The magnetization curve of a spin-½ Heisenberg strip with three sites, one triangle and one pentagon per cell

Each cell n ∈ ℤ has spins aₙ, bₙ and cₙ of length ½ (ħ = 1), and

H = H₀ − h Sᶻ_total, with H₀ = Σₙ [aₙ·bₙ + aₙ·cₙ + cₙ·aₙ₊₁ + bₙ·bₙ₊₁ + cₙ·cₙ₊₁].

Bound M, the ground state's Sᶻ per cell, for h ≥ 0.

Bounds on energies, M and h are rounded outwards (lower ones down, upper ones up). Widths come from the printed bounds.

Let e(h) be the ground-state energy per cell. At h = 2.25, the translates of

K = a₂·b₂ + a₂·c₂ + c₁·a₂ + b₁·b₂ + c₁·c₂ − 2.25 aᶻ₂ − 0.75 bᶻ₁ − 1.5 bᶻ₂ − 1.125 cᶻ₁ − 1.125 cᶻ₂

add up to H. The lowest sectors of K begin at −1.353 for total Sᶻ = −½ (10 states), −(13 + √73)/8 ≈ −2.6930005 for ½ (10), −2.5 for 3/2 (5) and −2.125 for 5/2 (1). So e(2.25) ≥ −2.69301.

Below, L ≤ e comes in the same way from clusters of up to ten spins, with the best added operator that cancels between translates. These are separate certificates, which are not printed, and L(2.25) = −2.464 improves on the bound from K. A matrix-product state with ⟨H₀⟩ ≤ ε and magnetization m (both rounded safely) gives e ≤ U = ε − hm, rounded up. Reversing all spins shows that M ≥ 0 for h > 0. A ground state at h is a trial state at h′, so (h′ − h)M ≤ U(h) − L(h′), and the best h′ on each side gives the last column. A cluster certificate proves M = 1.5 for h > 3.001.

h | ε | m | U | L | proved M
0 | −1.3945 | 0 | −1.3945 | −1.434 | within ±0.14
0.25 | −1.3871 | 0.0592 | −1.4019 | −1.441 | 0 to 0.24
0.5 | −1.3675 | 0.1116 | −1.4233 | −1.463 | 0 to 0.38
0.75 | −1.2605 | 0.2722 | −1.4646 | −1.517 | 0.04 to 0.59
1 | −1.0677 | 0.5 | −1.5677 | −1.632 | 0.20 to 0.67
1.25 | −1.037 | 0.5249 | −1.6931 | −1.762 | 0.35 to 0.76
1.5 | −0.9389 | 0.5972 | −1.8347 | −1.906 | 0.42 to 0.84
1.75 | −0.7881 | 0.6895 | −1.9947 | −2.07 | 0.48 to 0.92
2 | −0.6146 | 0.7819 | −2.1784 | −2.258 | 0.55 to 1.01
2.25 | −0.3851 | 0.8897 | −2.3869 | −2.464 | 0.64 to 1.11
2.5 | −0.0373 | 1.0356 | −2.6263 | −2.679 | 0.74 to 1.25
2.75 | 0.5422 | 1.2579 | −2.917 | −2.938 | 0.95 to 1.34
3 | 1.25001 | 1.5 | −3.24999 | −3.25001 | 1.24 to 1.5
3.25 | 1.25 | 1.5 | −3.625 | −3.625 | 1.5

The trial magnetization rises at every step of this grid until it saturates.

At h = 1.5, the rows 0.75 and 2.25 give (−1.517 + 1.8347)/0.75 ≤ M ≤ (−1.8347 + 2.464)/0.75. That interval depends on the cluster (a run of sites in the order a₁, b₁, c₁, a₂, …) as follows. The row b₁…c₂ beats the −2.69301 of K on the same cluster, because K has only simple weights and no other added operator.

best of up to three clusters of each length, by the sum of both L | L(0.75) | L(2.25) | M(1.5) | width, as a part of saturation | time
b₁…c₂ | −1.977 | −2.69 | 0 to 1.15 | 77% | 0.1 s
a₁…c₂ | −1.935 | −2.685 | 0 to 1.14 | 76% | 0.1 s
c₁…c₃ | −1.752 | −2.573 | 0.11 to 0.99 | 59% | 0.1 s
b₁…c₃ | −1.557 | −2.509 | 0.37 to 0.90 | 35% | 0.3 s
a₁…c₃ | −1.539 | −2.507 | 0.39 to 0.90 | 34% | 1 s
first table (up to 10 spins) | −1.517 | −2.464 | 0.42 to 0.84 | 28% | 15 s

The rounded table can't prove an exactly flat plateau, but it limits how wide one can be. A state of magnetization M has ⟨H₀⟩ ≥ L + hM for every row of the first table. To be a ground state it must lie at or below every trial energy, which is possible only between the fields listed here for chosen values of M.

M | ⟨H₀⟩ ≥ | lowest h | highest h
0 | −1.434 | 0 | (−1.3675 + 1.434)/0.1116 ≤ 0.60
1/2 | −1.132 | (−1.132 + 1.3675)/(0.5 − 0.1116) ≥ 0.60 | (−0.7881 + 1.132)/(0.6895 − 0.5) ≤ 1.82
1 | −0.179 | (−0.179 + 0.6146)/(1 − 0.7819) ≥ 1.99 | (0.5422 + 0.179)/(1.2579 − 1) ≤ 2.80